Onsager's bound for 40 ions in a round harmonic trap

40 classical point ions move in three dimensions: 25 of kind A (charge q = 1, stiffness s = 1) and 15 of kind B (charge q = 1, stiffness s = 2). A pair at distance r has the energy qq′/r, and the trap gives each particle qsρ²/2, where ρ is its distance from the centre. A charge 4 of the same sign is fixed at the centre. Enclose the lowest energy E₀.

Bounds are rounded outwards (lower ones down, upper ones up). Percentage gaps come from the printed bounds.

Onsager's idea is to smear each charge over a ball of radius a. By Newton's theorem that can only lower the repulsions, and it adds the self-energy 3q²/(5a). The result is a charged fluid, whose energy is convex in its density, so it can't lie below the fluid's equilibrium.

The fluid. A layer that encloses the charge y balances at ρ³ = y/s, and adds (3/2)(sy²)^(1/3) per unit charge, whose integral is 0.9(sy⁵)^(1/3). Stiffer kinds lie inside, with empty gaps between them.
kind | y | ρ | energy
B | 4 to 19 | 1.26 to 2.118 | 141.977
A | 19 to 44 | 2.668 to 3.53 | 371.791
The total is 513.768.

Smearing also raises a particle's trap energy by (3/10)qsa². The two costs are least at a³ = q/s, when the ball has the fluid's density, and then total 0.9q²/a. The table uses the unrounded a.
kind | a | cost each | cost in all
A | 1 | 0.9 | 22.500
B | 0.7937 | 1.13393 | 17.009
Subtracting 39.509 gives E₀ ≥ 474.25.

The best of 300 numerical descents gives 474.25 ≤ E₀ ≤ 477.84. Its particles lie at these ρ:
kind | fluid | crystal | 2a | median distance to the nearest particle of any kind
A | 2.67–3.53 | 25 at 3.03–3.07 | 2.00 | 1.70
B | 1.26–2.12 | 15 at 1.66–1.70 | 1.59 | 1.48

Overlapping balls account for under 0.1% of the gap (uncertified, from unrounded values): 1 AA pair within 2.00, the closest at 2.00 (under 0.1%); 26 AB pairs within 1.79, the closest at 1.59 (under 0.1%) and 23 BB pairs within 1.59, the closest at 1.42 (under 0.1%). The rest is the smeared crystal's energy above the fluid's. Relative to the correlation energy, 35.93, by which the crystal undercuts the 513.768 of the fluid, the gap is 10%. Other shapes, each at its best size, do no better:
smearing | lower bound | gap
hollow spheres | 472.28 | 15%
Gaussian clouds | 472.91 | 14%
balls of one radius, 0.899 | 473.73 | 11%

By the virial theorem the trap holds a third of E₀, so in any ground state its energy is between 158.08 and 159.28.